Free energy of the Blume–Emery–Griffiths model on the square lattice

The infinite square lattice has a site at each integer (x,y). Bonds join sites that differ by (1,0) or (0,1). Each site has a spin σ = +1, 0 or −1. The Boltzmann weight has a factor 2^(σᵢσⱼ) · (4/3)^(σᵢ²σⱼ²) for each bond and (1/10)^(σᵢ²) for each site. Z sums these weights on a box of N sites with free boundaries. Bound p = lim (ln Z)/N, which is −βf per site.

Bounds are rounded outwards (lower ones down, upper ones up). Gaps and percentages come from the printed numbers, unless stated otherwise.

Give the states +, 0, − independent probabilities (1/10, 4/5, 1/10) on every site. By Gibbs–Bogoliubov, p is at least any state's entropy plus its mean log weight, here 0.63903 + (2/25) ln(4/3) + (1/5) ln(1/10), so p ≥ 0.2015.

Order the sites by y, then x, and write the weight as a product of one factor W per site, which depends on that site and on a few earlier ones, its shield. Summing over the last site turns its W into a number R(shield), and so on backwards, so each site multiplies Z by between min R and max R. Moving a positive factor from some sites in one W to their translates in another leaves p unchanged, and can make R more even. Site 0 is the origin, and its shield is the first k of 1, 2, … = (−1,0), (0,−1), (1,−1), (2,−1), (3,−1), (−2,0), (4,−1), (−3,0). Shield states are listed up to reversing all spins.

With nothing moved, only the sites that interact with site 0 matter.
W = 2^(σ₀σ₁ + σ₀σ₂) · (4/3)^(σ₀²σ₁² + σ₀²σ₂²) · (1/10)^(σ₀²), so R(++) = 32/45 + 1 + 2/45 = 79/45, R(+0) = R(0+) = 4/15 + 1 + 1/15 = 4/3, R(+−) = 2×8/45 + 1 = 61/45, R(00) = 2×1/10 + 1 = 6/5.
Hence 6/5 ≤ e^p ≤ 79/45, and 0.182 ≤ p ≤ 0.563.

At k = 2, move factors from 1 to 0.
W = 2^(σ₀σ₁ + σ₀σ₂) · (4/3)^(σ₀²σ₁² + σ₀²σ₂²) · (1/10)^(σ₀²) · (7/6)^(σ₀² − σ₁²), so R(++) = 32/45 + 6/7 + 2/45 = 508/315, R(+0) = 4/15 + 6/7 + 1/15 = 25/21, R(+−) = 2×8/45 + 6/7 = 382/315, R(0+) = 14/45 + 1 + 7/90 = 25/18, R(00) = 2×7/60 + 1 = 37/30.
Hence 25/21 ≤ e^p ≤ 508/315, and 0.174 ≤ p ≤ 0.478.

At k = 3, move factors from 1 to 0; 2 to 0; 1,2 to 0,3 and 2,3 to 1,0.
W = 2^(σ₀σ₁ + σ₀σ₂) · (4/3)^(σ₀²σ₁² + σ₀²σ₂²) · (1/10)^(σ₀²) · (7/6)^(σ₀² − σ₁²) · (19/16)^(σ₀² − σ₂²) · (13/11)^(σ₀σ₃ − σ₁σ₂) · (26/25)^(σ₀σ₁ − σ₂σ₃), so R(+++) = 1.328, R(++0) = 1.273, R(++−) = 1.230, R(+0+) = 1.311, R(+00) = 1.263, R(+0−) = 0.279 + 0.857 + 0.090 = 1.226, R(+−+) = 0.269 + 0.887 + 0.178 = 1.334, R(+−0) = 1.274, R(+−−) = 1.228, R(0++) = 1.227, R(0+0) = 1.231, R(0+−) = 1.245, R(00+) = 1.281, R(000) = 1.277.
Hence, rounding outwards, 1.225 ≤ e^p ≤ 1.334, and 0.202 ≤ p ≤ 0.289.

At k = 4, move factors from 1 to 0; 2 to 0; 1,2 to 0,3; 1,3 to 0,4 and 2,3 to 1,0.
W = 2^(σ₀σ₁ + σ₀σ₂) · (4/3)^(σ₀²σ₁² + σ₀²σ₂²) · (1/10)^(σ₀²) · (31/26)^(σ₀² − σ₁²) · (13/11)^(σ₀² − σ₂²) · (25/21)^(σ₀σ₃ − σ₁σ₂) · (26/25)^(σ₀σ₄ − σ₁σ₃) · (25/24)^(σ₀σ₁ − σ₂σ₃). The 41 sums run from R(0++−) = 0.349 + 0.812 + 0.067 = 1.228 to R(00++) = 0.174 + 1 + 0.114 = 1.288.
Hence, rounding outwards, 1.228 ≤ e^p ≤ 1.289, and 0.205 ≤ p ≤ 0.254.

Next, arbitrary moved factors are optimized for each side separately, the lower one by a local search. The upper bound is then the Markov entropy decomposition, which replaces the entropy per site by that of a site given its shield. Gaps are relative to Δ = p + 0.1807, the gain over uniformly random states, which is 0.417 at the midpoint of the best bounds.
k | shield states | p ≥ | p ≤ | gap/Δ | time
2 | 5 | 0.206 | 0.294 | 21% | 0.1 s
3 | 14 | 0.227 | 0.248 | 5.0% | 0.1 s
4 | 41 | 0.2336 | 0.2387 | 1.2% | 0.1 s
5 | 122 | 0.2340 | 0.2384 | 1.1% | 0.2 s
6 | 365 | 0.2352 | 0.2366 | 0.34% | 0.4 s
7 | 1,094 | 0.23541 | 0.23637 | 0.23% | 0.8 s
8 | 3,281 | 0.23571 | 0.23602 | 0.074% | 8 s

Adding (1,−1) at k = 3 divides the gap by 4.2, while adding (3,−1) at k = 5 removes 14% of it. The Bethe approximation, 0.2337, lies 0.48% of Δ below the best lower bound. At k = 6, the upper bound is 0.563 with nothing moved, 0.2938 with one-site factors, 0.2374 with pairs and 0.2366 with triples, as with all factors. Leaving one site that doesn't interact with site 0 out of the k = 6 shield raises the unrounded upper bound by these shares of Δ: (1,−1) 10%, (2,−1) 2.6%, (3,−1) 0.48%, (−2,0) 0.45%.

The local distribution that attains the k = 8 upper bound has, uncertified, ⟨σᵢσⱼ⟩ = 0.065, ⟨σᵢ²σⱼ²⟩ = 0.099 and ⟨σᵢ²⟩ = 0.274, against 0, 0.040 and 0.200 in the product state. With the weight (1/10)^(σᵢ²) changed to w^(σᵢ²), w = 2/21 gives p ≤ 0.22305 and w = 21/200 gives p ≤ 0.24983. As p is convex in ln w, with slope ⟨σᵢ²⟩, chords to p ≥ 0.23571 prove 0.259 ≤ ⟨σᵢ²⟩ ≤ 0.290, averaged over sites.